The order of levels in a quadratic-plus-sextic potential in three dimensions

(a) A particle in three dimensions has H = −∇² + V with V = r⁶/4 − 4r² (ħ²/2m = 1). Let E(n, ℓ) be the level with n radial nodes and angular momentum ℓ ≥ 0. Place E(1, 0) among the nodeless levels E(0, ℓ).
(b) As in (a), with V = r⁶ − 4r².

Bounds are rounded outwards (lower ones down, upper ones up). Percentages come from the rounded numbers as printed.

(a) Sector ℓ = 0. Here ∇²ψ = ψ″ + 2ψ′/r, with weight r². Let ξ = P exp(−∫W dr) have one node. States that vanish at ξ's node form a subspace of codimension one, on which Barta's argument works on each side, so E(1, 0) ≥ inf U with U = Hξ/ξ = V + div W − W² + (2WP′ − ∇²P)/P and div W = W′ + 2W/r. W is chosen to cancel the pole, and primes mean d/dr. Take P = r² − 7/4 and W = 24r³/49. Then
  2WP′ − ∇²P = 96r⁴/49 − 6 = (96r²/49 + 24/7)(r² − 7/4)
  V + div W − W² = 97r⁶/9604 − 76r²/49
  U = 97r⁶/9604 + 20r²/49 + 24/7
  U − 24/7 = 97r⁶/9604 + 20r²/49 ≥ 0
so E(1, 0) ≥ 24/7 > 3.42.

Take φ = e^(−3r²/4) and the orthogonal χ = (r² − 1)φ. Matrix elements are taken as (g, Hh) = ∫(g′h′ + Vgh). Averaging over the normalized φ², ⟨rⁿ⁺²⟩/⟨rⁿ⟩ = (n + 3)/3, so ⟨r²⟩ = 1, ⟨r⁴⟩ = 5/3, ⟨r⁶⟩ = 35/9, ⟨r⁸⟩ = 35/3 and ⟨r¹⁰⟩ = 385/9. Then
  (φ, Hφ) = ⟨r⁶/4 − 7r²/4⟩ = 35/36 − 7/4 = −7/9
  (φ, Hχ) = ⟨r⁸/4 − r⁶/4 − 7r⁴/4 − 5r²/4⟩ = 35/12 − 35/36 − 35/12 − 5/4 = −20/9
  (χ, Hχ) = ⟨r¹⁰/4 − r⁸/2 − 3r⁶/2 − 5r⁴/2 + 33r²/4⟩ = 385/36 − 35/6 − 35/6 − 25/6 + 33/4 = 28/9
  ‖χ‖² = ⟨r⁴ − 2r² + 1⟩ = 5/3 − 2 + 1 = 2/3
The Ritz values solve (E + 7/9)(E − 14/3) = 200/27, so E(0, 0) ≤ 35/18 − √((49/18)² + 200/27) = 35/18 − √4801/18 < −1.90 and E(1, 0) ≤ 35/18 + √((49/18)² + 200/27) = 35/18 + √4801/18 < 5.80.

Sector ℓ = 2, where ψ = r²f(r) times a harmonic and the weight is r⁶. Take f = φ = r⁴ e^(−3r²/2), so that f′/φ = 4/r − 3r. Averaging over the normalized φ², ⟨rⁿ⁺²⟩/⟨rⁿ⟩ = (n + 15)/6, so ⟨1/r²⟩ = 6/13, ⟨r²⟩ = 5/2 and ⟨r⁶⟩ = 1615/72. Then
  kinetic = ⟨9r² − 24 + 16/r²⟩ = 45/2 − 24 + 96/13 = 153/26
  potential = ⟨r⁶/4 − 4r²⟩ = 1615/288 − 10 = −1265/288
and E(0, 2) ≤ 153/26 − 1265/288 = 5587/3744 < 1.50.

Sector ℓ = 4, where ψ = r⁴f(r) times a harmonic and the weight is r¹⁰. Here H ≥ inf U with U = V + div W − W² and div W = W′ + 10W/r. For W = 19r³/40 + 21r/80 + 7/20,
  div W = 247r²/40 + 231/80 + 7/(2r) and W² = 361r⁶/1600 + 399r⁴/1600 + 133r³/400 + 441r²/6400 + 147r/800 + 49/400
  U = 39r⁶/1600 − 399r⁴/1600 − 133r³/400 + 13479r²/6400 − 147r/800 + 553/200 + 7/(2r)
  r(U − 119/16) = 39r⁷/1600 − 399r⁵/1600 − 133r⁴/400 + 13479r³/6400 − 147r²/800 − 1869r/400 + 7/2 = (r − 4/3)²[r(r − 2)²(39r²/1600 + 13r/80 + 693/1600) + (569/1800)(r − 7/3)² + 2989r/172800 + 421/6480] + (1/8)(r − 8/5)² + 49r/24300 + 59/12150 ≥ 0
so E(0, 4) ≥ 119/16 > 7.43.

So E(0, 2) < E(1, 0) < E(0, 4), with 3.42 ≤ E(1, 0) ≤ 5.80, a width of 35% of its numerical height above E(0, 0). These bounds don't place E(0, 3). Numerically (uncertified), E(1, 0) ≈ 4.282, E(0, 0) ≈ −2.499, E(0, 2) ≈ 1.211, E(0, 3) ≈ 4.082 and E(0, 4) ≈ 7.478.

(b) Sector ℓ = 0. Here ∇²ψ = ψ″ + 2ψ′/r, with weight r². The harmonic potential V₀ = 4r² has levels eₙ = 2(4n + 3). Since
  V − V₀ + 9 = r⁶ − 8r² + 9 = r²(r² − 2)² + 4(r² − 3/2)² ≥ 0
min–max gives E(1, 0) ≥ 14 − 9 = 5.

Take φ = e^(−5r²/4) and the orthogonal χ = (r² − 3/5)φ. Averaging over the normalized φ², ⟨rⁿ⁺²⟩/⟨rⁿ⟩ = (n + 3)/5, so ⟨r²⟩ = 3/5, ⟨r⁴⟩ = 3/5, ⟨r⁶⟩ = 21/25, ⟨r⁸⟩ = 189/125 and ⟨r¹⁰⟩ = 2079/625. Then
  (φ, Hφ) = ⟨r⁶ + 9r²/4⟩ = 21/25 + 27/20 = 219/100
  (φ, Hχ) = ⟨r⁸ − 3r⁶/5 + 9r⁴/4 − 127r²/20⟩ = 189/125 − 63/125 + 27/20 − 381/100 = −363/250
  (χ, Hχ) = ⟨r¹⁰ − 6r⁸/5 + 261r⁶/100 − 127r⁴/10 + 1081r²/100⟩ = 2079/625 − 1134/625 + 5481/2500 − 381/50 + 3243/500 = 3213/1250
  ‖χ‖² = ⟨r⁴ − 6r²/5 + 9/25⟩ = 3/5 − 18/25 + 9/25 = 6/25
The Ritz values solve (E − 219/100)(E − 1071/100) = 43923/5000, so E(0, 0) ≤ 129/20 − √((213/50)² + 43923/5000) < 1.27 and E(1, 0) ≤ 129/20 + √((213/50)² + 43923/5000) < 11.64.

Sector ℓ = 1, where ψ = rf(r) times a harmonic and the weight is r⁴. The state f = e^(−ar²/2) has ⟨rⁿ⁺²⟩/⟨rⁿ⟩ = (n + 5)/(2a), and kinetic energy 5a/2. So ⟨H⟩ = 5a/2 + 315/(8a³) − 10/a, which has a minimum near a = 2.27, and a = 5/2 gives E(0, 1) ≤ 25/4 + 63/25 − 4 = 477/100 = 4.77.

Sector ℓ = 3, where ψ = r³f(r) times a harmonic and the weight is r⁸. Here H ≥ inf U with U = V + div W − W² and div W = W′ + 8W/r. For W = 29r³/30 + 37/30,
  div W = 319r²/30 + 148/(15r) and W² = 841r⁶/900 + 1073r³/450 + 1369/900
  U = 59r⁶/900 − 1073r³/450 + 199r²/30 − 1369/900 + 148/(15r)
  r(U − 123/10) = 59r⁷/900 − 1073r⁴/450 + 199r³/30 − 12439r/900 + 148/15 = (r − 1)²[(r − 3/2)²(59r³/900 + 59r²/180 + 413r/400 + 77/675) + 167r²/1350 + 3043r/14400] + (25/4)(r − 31/25)² ≥ 0
so E(0, 3) ≥ 123/10 = 12.3.

So E(0, 1) < E(1, 0) < E(0, 3), with 5.00 ≤ E(1, 0) ≤ 11.64, a width of 69% of its numerical height above E(0, 0). These bounds don't place E(0, 2). Numerically (uncertified), E(1, 0) ≈ 10.573, E(0, 0) ≈ 1.006, E(0, 1) ≈ 3.993, E(0, 2) ≈ 7.964 and E(0, 3) ≈ 12.724.